N-representability conditions beyond T1 and T2: H₆⁻ as a trigonal prism with edges of 2.35 Å

H₆⁻, as a trigonal prism (4, 5, 6 above 1, 2, 3) with edges of 2.35 Å. We keep all 7 electrons, in 6 atom-centred combinations of ROHF/6-31G orbitals of the quartet. They are 1 = s(H1), 2 = s(H2), 3 = s(H3), 4 = s(H4), 5 = s(H5), 6 = s(H6).

H = Σ h_pq E_pq + ½ Σ (pq|rs)(E_pq E_rs − δ_qr E_ps), where E_pq = a_p†a_q + b_p†b_q, and a and b annihilate up and down electrons. Our bounds are for this finite model, defined by these rounded integrals, with h_pq = h_qp, (pq|rs) = (qp|rs) = (rs|pq) and all others zero. Repulsion integrals under 2 were replaced by their mean field. All energies are in millihartree.
h11 = −1474, h22 = −1475, h33 = −1475, h44 = −1474, h55 = −1475, h66 = −1475, h12 = −35, h13 = −35, h14 = −33, h15 = −4, h16 = −4, h23 = −34, h24 = −4, h25 = −37, h26 = −4, h34 = −4, h35 = −4, h36 = −37, h45 = −35, h46 = −35, h56 = −34
(11|11) = 607, (11|22) = 224, (11|33) = 224, (11|44) = 230, (11|55) = 159, (11|66) = 159, (22|22) = 608, (22|33) = 221, (22|44) = 159, (22|55) = 222, (22|66) = 157, (33|33) = 608, (33|44) = 159, (33|55) = 157, (33|66) = 222, (44|44) = 607, (44|55) = 224, (44|66) = 224, (55|55) = 608, (55|66) = 221, (66|66) = 608
(12|12) = 2, (13|13) = 2, (14|14) = 4, (25|25) = 2, (36|36) = 2, (45|45) = 2, (46|46) = 2
(11|12) = −6, (11|13) = −6, (11|14) = −13, (11|15) = 5, (11|16) = 5, (11|23) = 4, (11|24) = 3, (11|34) = 3, (11|56) = 2, (22|12) = −7, (22|13) = 3, (22|23) = −2, (22|24) = 3, (22|25) = −2, (33|12) = 3, (33|13) = −7, (33|23) = −2, (33|34) = 3, (33|36) = −2, (44|14) = −13, (44|15) = 3, (44|16) = 3, (44|23) = 2, (44|24) = 5, (44|34) = 5, (44|45) = −6, (44|46) = −6, (44|56) = 4, (55|15) = 3, (55|25) = −2, (55|45) = −7, (55|46) = 3, (55|56) = −2, (66|16) = 3, (66|36) = −2, (66|45) = 3, (66|46) = −7, (66|56) = −2

We want a narrow window on the energy E of the lowest quartet. What should we reach for if even the three-index conditions T1 and T2 aren't enough? The variational 2-RDM (two-electron reduced density matrix) lower bound, or bootstrap, is a semidefinite program. Its unknowns are the one- and two-body moments (expectation values), and it minimizes ⟨H⟩ under conditions that the true state meets. The moments that it finds, the minimizer, need not be those of any state. They can be taken real, and averaged over spin rotations. For an open shell, averaging over rotations makes the program smaller but the bound weaker. We start with the sum rules ⟨N⟩ = 7, ⟨E_pq N⟩ = 7⟨E_pq⟩ and ⟨S²⟩ = 15/4, and with ⟨O†O⟩ ≥ 0 for every O that removes two electrons (the P condition), adds two (Q) or moves one (G). Once we have added the three-index conditions, we set a target for the gap. At each step we try several further conditions, and keep the cheapest that meets the target, or else the cheapest that gains at least nine tenths as much as the best.

For orbital 1, say, α1 = a1†a1, β1 = b1†b1, α1′ = 1 − α1, n1 = E11, m1 = 2 − n1, q1 = n1 − 1, S1 is its spin, and s1 projects on single occupation. A configuration lists the number of electrons in each orbital. The upper bound comes from a trial state, here the lowest quartet eigenvector, at −5921.039. Its main configurations, with their weights rounded down, are 211111 19.9%, 111211 19.9%, 121111 13.0%, 112111 13.0%, 111121 13.0%, 111112 13.0%. Numbers are computed in floating point unless they are called proved. Proved bounds are rounded outwards. Unproved energies and gains can be off by 1 in their last digit, as we round them so that they add up. Working uses the printed numbers, an expectation value given without working uses the unrounded moments, and a 0 may be a small number rounded.

P, Q and G give −5966.797, which leaves a gap of 45.758. We show a few of the moments, rounded, in units of 10⁻³. We mostly pick ones that differ a lot from the trial state's, or that a test below depends on.
moment | meaning | trial state | minimizer
s1 | s(H1) singly occupied | 742 | 811
s4 | s(H4) singly occupied | 742 | 811
q2q3 | excess electrons in s(H2) times excess electrons in s(H3) | −1 | −29
S2·S5 | spin correlation of s(H2) and s(H5) | 155 | −58
S3·S6 | spin correlation of s(H3) and s(H6) | 155 | −58
E52 | an electron from s(H2) to s(H5) | 84 | 213
E54m4 | an electron from s(H4) to s(H5), times holes in s(H4) | 91 | 38
Against the trial state, the minimizer changes the terms of H that move no electrons by −28.12. Among the others, it saves most on moving an electron from s(H2) to s(H5) (−10.32), then an electron from s(H3) to s(H6) (−10.32), then an electron from s(H2) to s(H3) (−5.77).

Erdahl's T1 condition is ⟨O†O + OO†⟩ ≥ 0 for any sum O of products of three annihilators. The three-body terms cancel. T2 is like T1, but for products of a creator followed by two annihilators. The negative eigenvalues of the whole T1 matrix, over spin orbitals, add up to −1598 in those units, with most weight on products of the orbitals 122 (3%), 133 (3%), 455 (3%) and 466 (3%). Those of T2 add up to −5816, led by 1†12 (1%), 1†13 (1%), 4†45 (1%) and 4†46 (1%).

To find the numbered tests, we scan thousands of simple inequalities at the minimizer, and pick a few that it breaks, favouring short ones with a large estimated gain.

(1) X = q1 + q2 + q3, the electrons in s(H1), s(H2) and s(H3) less 3, takes integer values, so X² ≥ X.
⟨X⟩ = ⟨q1 + q2 + q3⟩ = 176 + 162 + 162 = 500
⟨X²⟩ = ⟨3 − s1 − s2 − s3 + 2 q1q2 + 2 q1q3 + 2 q2q3⟩ = 3000 − 811 − 825 − 825 + 2(−28) + 2(−28) + 2(−29) = 369
⟨½X(X − 1)⟩ = ½(369) − ½(500) = −65.5, which is impossible. The trial state gives 1.

(2) This tests the amplitude for moving an electron from s(H4) to s(H5) with the T1 operators u = a4b4a5 and v = a4a5b5, writing (u,v) for ⟨u†v + vu†⟩.
(u,u) = ⟨α4β4α5 + α4′β4′α5′⟩ = ⟨1 − α4 − β4 − α5 + α4β4 + α4α5 + β4α5⟩ = 1000 − 588 − 588 − 581 + 183 + 312 + 344 = 82
(v,v) = ⟨α4α5β5 + α4′α5′β5′⟩ = ⟨1 − α4 − α5 − β5 + α4α5 + α4β5 + α5β5⟩ = 1000 − 588 − 581 − 581 + 312 + 344 + 168 = 74
(u,v) = ⟨b5†b4 − b5†b4α4 − b5†b4α5⟩ = 142 − 123 − 123 = −104
For O = u + v, (O,O) = 82 + 74 + 2(−104) = −52, which is impossible. The trial state gives 22.1.

T2′ extends T2 by letting each of its two squares add its own single annihilators, on any of the same orbitals, to O.
Adding all of T1, which costs 2695, leaves 20.752. Adding all of T2′ as well, which costs 30201, leaves 16.249.

Step 1. Together they give −5937.288, which leaves a gap of 16.249. We set a target of 0.7.
moment | meaning | trial state | minimizer
s1 | s(H1) singly occupied | 742 | 782
q2q3 | excess electrons in s(H2) times excess electrons in s(H3) | −1 | −22
S2·S5 | spin correlation of s(H2) and s(H5) | 155 | −56
S3·S6 | spin correlation of s(H3) and s(H6) | 155 | −56
E52 | an electron from s(H2) to s(H5) | 84 | 248
Against the trial state, the minimizer changes the terms of H that move no electrons by −8.80. Among the others, it saves most on moving an electron from s(H2) to s(H5) (−13.10), then an electron from s(H3) to s(H6) (−13.10).

(3) X = q1 + q2 + q3, the electrons in s(H1), s(H2) and s(H3) less 3, takes integer values, so X² ≥ X.
⟨X⟩ = ⟨q1 + q2 + q3⟩ = 185 + 157 + 157 = 499
⟨X²⟩ = ⟨3 − s1 − s2 − s3 + 2 q1q2 + 2 q1q3 + 2 q2q3⟩ = 3000 − 782 − 819 − 819 + 2(−23) + 2(−23) + 2(−22) = 444
⟨½X(X − 1)⟩ = ½(444) − ½(499) = −27.5, which is impossible. The trial state gives 1.

We can ask that a few orbitals have a positive reduced density matrix, with only the electron numbers and spins that the other orbitals can complete. Its higher moments are new unknowns, shared with any other condition on those orbitals. Three-positivity is ⟨O†O⟩ ≥ 0 for every O with terms of degree one and three, with the three-body moments as new unknowns.
A condition's cost is its number of Lagrange multipliers: one for an equation or inequality, and r(r + 1)/2 for each spin block with r rows, which makes 2034 for P, Q and G. Its least eigenvalue is that of its matrix at the current minimizer, in the moments' units, with a row for each distinct product of operators. Its gain is the rise in the bound when we add it and solve again. A density matrix has a row for each allowed state. Higher moments are chosen to make the least eigenvalue as large as possible, even where kept conditions share them.
To search for good orbitals for a type and size of condition, we find its least eigenvalue on up to 20 sets, and try those where it is lowest. Other candidates may just take the orbitals of a numbered test.
condition | cost | least eigenvalue | gain
(3) for every choice of orbitals | 20 | – | 1.508
density matrix of {4,5,6} | 76 | −1.9 | 1.508
density matrix of {1,2,4,5} | 372 | −0.94 | 4.441
density matrix of {1,3,4,6} | 372 | −0.94 | 4.441
density matrix of {2,3,5,6} | 372 | −1.1 | 3.381
density matrices of all triples | 1520 | −1.9 | 2.840
three-positivity on {1,2,4,5} | 5732 | −3.7 | 0.897
three-positivity on {1,2,3,4,5} | 21330 | −5.3 | 3.034
three-positivity on {1,2,4,5,6} | 21330 | −5.3 | 3.034
We keep the density matrix of {1,2,4,5}, and the gap falls to 11.808.

Step 2. The unit is now 10⁻⁴.
moment | meaning | trial state | minimizer
S1·S2 | spin correlation of s(H1) and s(H2) | −1883 | −255
S2·S5 | spin correlation of s(H2) and s(H5) | 1545 | −251
S3·S6 | spin correlation of s(H3) and s(H6) | 1545 | −424
E52 | an electron from s(H2) to s(H5) | 842 | 2194
E63 | an electron from s(H3) to s(H6) | 842 | 2575

The Brillouin conditions are ⟨[H, E_pq]⟩ = 0, which holds in any eigenstate.
condition | cost | least eigenvalue | gain
Brillouin conditions | 15 | – | 0.057
density matrix of {4,5,6} | 76 | −13 | 0.781
density matrix of {1,2,3,6} | 372 | −6.7 | 2.553
density matrix of {1,3,4,6} | 372 | −10 | 4.541
density matrix of {2,3,5,6} | 372 | −9.0 | 2.205
three-positivity on {1,3,4,6} | 5732 | −54 | 0.970
three-positivity on {1,2,3,4,6} | 21330 | −65 | 2.613
three-positivity on {1,3,4,5,6} | 21330 | −65 | 2.613
We keep the density matrix of {1,3,4,6}, and the gap falls to 7.267.

Step 3.
moment | meaning | trial state | minimizer
S2·S3 | spin correlation of s(H2) and s(H3) | 1698 | 538
S2·S5 | spin correlation of s(H2) and s(H5) | 1545 | 66
S3·S6 | spin correlation of s(H3) and s(H6) | 1545 | 66
E52 | an electron from s(H2) to s(H5) | 842 | 2111
E63 | an electron from s(H3) to s(H6) | 842 | 2111

condition | cost | least eigenvalue | gain
density matrix of {4,5,6} | 76 | −10 | 0.416
density matrix of {1,2,3,5} | 372 | −5.7 | 1.201
density matrix of {2,3,5,6} | 372 | −8.9 | 1.403
density matrix of {2,4,5,6} | 372 | −5.7 | 1.201
three-positivity on {2,3,5,6} | 5732 | −37 | 0.103
three-positivity on {1,2,3,5,6} | 21330 | −41 | 0.747
three-positivity on {1,3,4,5,6} | 21330 | −6.6 | 0.667
three-positivity on {2,3,4,5,6} | 21330 | −41 | 0.747
We keep the density matrix of {2,3,5,6}, and the gap falls to 5.864.

Step 4.
moment | meaning | trial state | minimizer
S2·S3 | spin correlation of s(H2) and s(H3) | 1698 | 330
S2·S5 | spin correlation of s(H2) and s(H5) | 1545 | 555
S5·S6 | spin correlation of s(H5) and s(H6) | 1698 | 330
E52 | an electron from s(H2) to s(H5) | 842 | 1746
E63 | an electron from s(H3) to s(H6) | 842 | 1746
Against the trial state, the minimizer changes the terms of H that move no electrons by −2.41. Among the others, it saves most on moving an electron from s(H2) to s(H5) (−7.22), then an electron from s(H3) to s(H6) (−7.22), then an electron from s(H2) to s(H3) (−3.46).

condition | cost | least eigenvalue | gain
density matrix of {1,2,3} | 76 | −3.7 | 0.120
density matrix of {1,2,3,6} | 372 | −2.8 | 0.745
density matrix of {1,2,4,6} | 372 | −3.1 | 0.600
density matrix of {1,3,4,5} | 372 | −3.1 | 0.600
density matrix of {2,4,5,6} | 372 | −2.8 | 0.745
three-positivity on {1,4,5,6} | 5732 | 0.02 | 0.176
three-positivity on {1,2,3,4,5} | 21330 | −3.9 | 0.822
three-positivity on {1,2,4,5,6} | 21330 | −3.9 | 0.822
We keep the density matrix of {1,2,3,6}, and the gap falls to 5.119.

We stop here, at our limit of four steps.

These four additions cost 1488, and fall short of the target. Leaving out each addition in turn would lose 3.537, 2.848, 0.947 and 0.745. With our additions but without T2′, the gap would be 7.677. For the member of the multiplet with Sz = S, which S₊ annihilates, instead of the average over rotations, P, Q, G, T1 and T2′ alone would leave 0.001.

For the conditions that we kept, the Lagrange multipliers write H as a constant plus terms with nonnegative expectation values (a sum-of-squares certificate, too long to print). Rounding them and the trial state, checking in exact arithmetic and rounding the result outwards proves −5926.158 ≤ E ≤ −5921.038.
Evaluating the certificate in the trial state shows where the remaining gap is, rounded so as to add up: 0.198 in Q, 0.287 in all of T1, 1.637 in all of T2′, 1.381 in the density matrix of {1,2,4,5}, 1.259 in the density matrix of {1,3,4,6}, 0.175 in the density matrix of {2,3,5,6} and 0.182 in the density matrix of {1,2,3,6}. The other conditions have under 0.001 each.